Landau levels with both Rashba and Dresselhaus coupling

An electron in the continuum plane has H = ½π² + 0.2(σ_xπ_y − σ_yπ_x) + 0.3(σ_xπ_x − σ_yπ_y), with π = p + ½(−y, x) for a field B = 1, Pauli matrices σ and ħ = m = e = 1. With n the Landau index, the parity (−1)ⁿσ_z is conserved. Enclose E, the third Landau level of parity −1.

Bounds, including intermediate ones, are rounded outwards (lower ones down, upper ones up). Relative gaps and percentages come from the printed numbers.

The state (n, σ_z) has energy (n + ½). The Rashba term joins (n, ↑) to (n + 1, ↓), with the squared element 2·1·0.2²(n + 1) = 0.08(n + 1). The Dresselhaus term joins (n, ↓) to (n + 1, ↑), with 0.18(n + 1). The sector is a chain with energies aᵢ and bonds bᵢ from i to i + 1:
i | n, spin | aᵢ | bᵢ²
0 | 0, ↓ | 0.5 | 0.18
1 | 1, ↑ | 1.5 | 0.16
2 | 2, ↓ | 2.5 | 0.54
3 | 3, ↑ | 3.5 | 0.32
4 | 4, ↓ | 4.5 | 0.9
5 | 5, ↑ | 5.5 | 0.48
6 | 6, ↓ | 6.5 | 1.26
7 | 7, ↑ | 7.5 | 0.64
8 | 8, ↓ | 8.5 | 1.62
9 | 9, ↑ | 9.5 | 0.8

Cutting the chain gives upper bounds. For lower bounds, Cauchy–Schwarz trades each bond b of the tail for shifts −w and −b²/w of its two sites. If the tail then stays above ε, there are at most as many levels below ε as negative pivots dᵢ = aᵢ − ε − bᵢ²/dᵢ₊₁.

Keep 4 sites, with w alternating between 0.17 and 0.3 from b₃ on. Site 4 becomes 4.5 − 0.3 − 0.32/0.17 ≥ 2.317, and site 5 becomes 5.5 − 0.17 − 0.9/0.3 ≥ 2.330. Every two sites these rise by 1.1 and 0.80. At ε = 2.248:
  d₃ = 1.252 − 0.17 ≈ 1.082
  d₂ = 0.252 − 0.54/1.082 ≈ −0.247076
  d₁ = −0.748 + 0.16/0.247076 ≈ −0.10043
  d₀ = −1.748 + 0.18/0.10043 ≈ 0.044
With two negative pivots, E ≥ 2.248. The plain cut at ε = 2.288 has
  d₃ = 1.212
  d₂ = 0.212 − 0.54/1.212 ≈ −0.23354
  d₁ = −0.788 + 0.16/0.23354 ≈ −0.1029
  d₀ = −1.788 + 0.18/0.1029 ≈ −0.039
With three negative pivots, E ≤ 2.288.

Keep 8 sites, with w alternating between 0.11 and 0.23 from b₇ on. Site 8 becomes 8.5 − 0.23 − 0.64/0.11 ≥ 2.45181818, and site 9 becomes 9.5 − 0.11 − 1.62/0.23 ≥ 2.34652173. Every two sites these rise by 0.55 and 0.43. At ε = 2.25022766:
  d₇ = 5.24977234 − 0.11 ≈ 5.139772
  d₆ = 4.24977234 − 1.26/5.139772 ≈ 4.0046253
  d₅ = 3.24977234 − 0.48/4.0046253 ≈ 3.12991094
  d₄ = 2.24977234 − 0.9/3.12991094 ≈ 1.962224222
  d₃ = 1.24977234 − 0.32/1.962224222 ≈ 1.0866920985
  d₂ = 0.24977234 − 0.54/1.0866920985 ≈ −0.2471485456
  d₁ = −0.75022766 + 0.16/0.2471485456 ≈ −0.102843717
  d₀ = −1.75022766 + 0.18/0.102843717 ≈ 0.00000080
With two negative pivots, E ≥ 2.25022766. The plain cut at ε = 2.25022796 has
  d₇ = 5.24977204
  d₆ = 4.24977204 − 1.26/5.24977204 ≈ 4.009761619
  d₅ = 3.24977204 − 0.48/4.009761619 ≈ 3.1300641756
  d₄ = 2.24977204 − 0.9/3.1300641756 ≈ 1.96223799932
  d₃ = 1.24977204 − 0.32/1.96223799932 ≈ 1.086692943524
  d₂ = 0.24977204 − 0.54/1.086692943524 ≈ −0.24714845922
  d₁ = −0.75022796 + 0.16/0.24714845922 ≈ −0.1028437906
  d₀ = −1.75022796 + 0.18/0.1028437906 ≈ −0.00000076
With three negative pivots, E ≤ 2.25022796.

In exact arithmetic, with gaps relative to the cyclotron energy 1:
sites | first w | lower | upper | relative gap | seconds
3 | 0.51 | 2.24 | 2.66 | 0.42 | 0.03
4 | 0.17 | 2.248 | 2.288 | 0.040 | 0.04
5 | 0.29 | 2.2501 | 2.2553 | 0.0052 | 0.03
6 | 0.13 | 2.25020 | 2.25044 | 2.4e-4 | 0.04
8 | 0.11 | 2.25022766 | 2.25022796 | 3.0e-7 | 0.03
10 | 0.1 | 2.25022767919 | 2.25022767935 | 1.6e-10 | 0.04

The eigenstate's weights on sites 0 to 7 are about 0.0118, 0.2006, 0.5254, 0.2403, 0.0200, 0.0018, 5.5e-5 and 2.6e-6 (uncertified). They give ⟨σ_z⟩ ≈ −0.115. Second-order perturbation theory from site 2 gives 2.5 + 0.16/1 − 0.54/1 ≈ 2.120, which is below the best lower bound by 13% of 1.

The first three levels of each parity:
parity | level | lower | upper
+1 | 1 | 0.41194 | 0.41195
+1 | 2 | 1.27661 | 1.27662
+1 | 3 | 2.49194 | 2.49195
−1 | 1 | 0.33417 | 0.33418
−1 | 2 | 1.47111 | 1.47112
−1 | 3 | 2.25022 | 2.25023
The ground level has parity −1, and the first gap lies between 0.07776 and 0.07778.